The order of the low levels of He₂H³⁺ (triangle with sides R and 3R/2 at 120°, R = 1.25 bohr)

Two electrons move in the continuum around fixed nuclei: He(1) is a distance R from H and He(2) is 3R/2 from it, at an angle of 120°, where R = 1.25. In atomic units Ĥ = h₁ + h₂ + 1/r₁₂, with h = −∇²/2 − 2/r_He(1) − 1/r_H − 2/r_He(2). Energies omit the nuclear repulsion, 2/1.25 + 2/1.875 + 4/2.724 ≈ 4.135. The point group is Cs, with He(1) at (1.30, 0, 0), H at (0.22, −0.63, 0) and He(2) at (−1.41, 0.31, 0). Levels are numbered 1¹A′, 2¹A′, … in each sector. How much of their order can be proved?

Bounds are rounded outwards (lower ones down, upper ones up). Gaps come from the printed numbers.

The states of h below −0.9 are counted by the eigenvalues above 1 of its Birman–Schwinger kernel. Expanding that in 1518 Sturmians, with a bound on the rest, shows that eigenvalue number 16 is at most 0.972, so there are only 15: 11×a′ + 4×a″. Gaussian orbitals |i⟩ approximate those, and 8×a′ + 4×a″ more allow for correlation. Bounds on their residuals prove h ≥ Σ eᵢ|i⟩⟨i| − 0.9(1 − P), where P projects on all 27. These are the main ones used below, with their radius about the centre of charge, their mean inverse distance from each kind of centre (which shows where they sit) and their e:

orbital | √⟨r²⟩ | ⟨1/r_He(1)⟩ | ⟨1/r_H⟩ | ⟨1/r_He(2)⟩ | e
1a′ | 1.36 | 1.72 | 0.98 | 0.52 | −3.653
2a′ | 1.58 | 0.60 | 0.59 | 1.82 | −3.274
3a′ | 1.53 | 0.89 | 1.20 | 0.66 | −2.235
1a″ | 1.93 | 0.58 | 0.63 | 0.49 | −1.807
4a′ | 1.9 | 0.63 | 0.60 | 0.57 | −1.780

Without repulsion a configuration has its bare energy, the sum of its e. A state with an electron outside P is only known to lie above −3.653 − 0.9 = −4.553, a ceiling on every bound from these orbitals. Bazley's projection restores part of the repulsion: by Cauchy–Schwarz, 1/r₁₂ is at least the operator that is (Q r₁₂ Q)⁻¹ on a set Q of configurations and 0 elsewhere, so that replacement lowers every level. Here Q holds all 729 products, and the true Ĥ in the same space gives upper bounds (11 s). Each gap is relative to the level's distance below the one-electron ion at −3.652.

level | leading configuration (uncertified) | its bare energy | lower | upper | gap
1¹A′ | (1a′)² 48% | −3.653 − 3.653 = −7.306 | −6.594 | −6.579 | 0.51%
1³A′ | 1a′ 2a′ 99% | −3.653 − 3.274 = −6.927 | −6.514 | −6.507 | 0.25%
2¹A′ | (1a′)² 47% | −3.653 − 3.653 = −7.306 | −6.150 | −6.081 | 2.8%
3¹A′ | (2a′)² 79% | −3.274 − 3.274 = −6.548 | −5.616 | −5.547 | 3.6%
2³A′ | 1a′ 3a′ 97% | −3.653 − 2.235 = −5.888 | −5.318 | −5.304 | 0.85%
4¹A′ | 1a′ 3a′ 76% | −3.653 − 2.235 = −5.888 | −5.126 | −5.073 | 3.7%
3³A′ | 2a′ 3a′ 96% | −3.274 − 2.235 = −5.509 | −5.021 | −5.008 | 0.96%
1³A″ | 1a′ 1a″ 94% | −3.653 − 1.807 = −5.460 | −4.978 | −4.969 | 0.68%
4³A′ | 1a′ 4a′ 93% | −3.653 − 1.780 = −5.433 | −4.935 | −4.924 | 0.86%
1¹A″ | 1a′ 1a″ 88% | −3.653 − 1.807 = −5.460 | −4.932 | −4.918 | 1.1%
5¹A′ | 2a′ 3a′ 71% | −3.274 − 2.235 = −5.509 | −4.911 | −4.874 | 3.0%

The same calculation puts every other level at −4.859 or above, so exactly 6·1 + 5·3 = 21 states lie lower, counting each level's spin and spatial degeneracy. The proved order is 1¹A′ < 1³A′ < 2¹A′ < 3¹A′ < 2³A′ < 4¹A′ < 3³A′ < 1³A″ < {4³A′, 1¹A″} < 5¹A′, with overlapping enclosures in braces. Repulsion puts 4³A′ below 5¹A′, although 1a′ 4a′ starts 0.076 above 2a′ 3a′.

Separate Temple–Lehmann bounds with correlated Gaussians narrow 1¹A′ to [−6.580389, −6.580292], 1³A′ to [−6.5076952, −6.5076629], 2¹A′ to [−6.08900, −6.08879], 3¹A′ to [−5.55494, −5.55440] and 1³A″ to [−4.97207, −4.97100].

Where one configuration makes up at least half of both a triplet and a singlet of the same symmetry, the best of these enclosures test Hund's rule. The means are those of the pure configuration in each spin:

configuration | levels | ⟨r₁₂⟩ | ⟨1/r₁₂⟩ | singlet − triplet | lower level
1a′ 3a′ | 2³A′, 4¹A′ | 1.92, 1.62 | 0.609, 0.904 | [0.178, 0.245] | triplet
2a′ 3a′ | 3³A′, 5¹A′ | 2.29, 1.99 | 0.513, 0.696 | [0.097, 0.147] | triplet
1a′ 1a″ | 1³A″, 1¹A″ | 2.22, 2.04 | 0.528, 0.632 | [0.03900, 0.05407] | triplet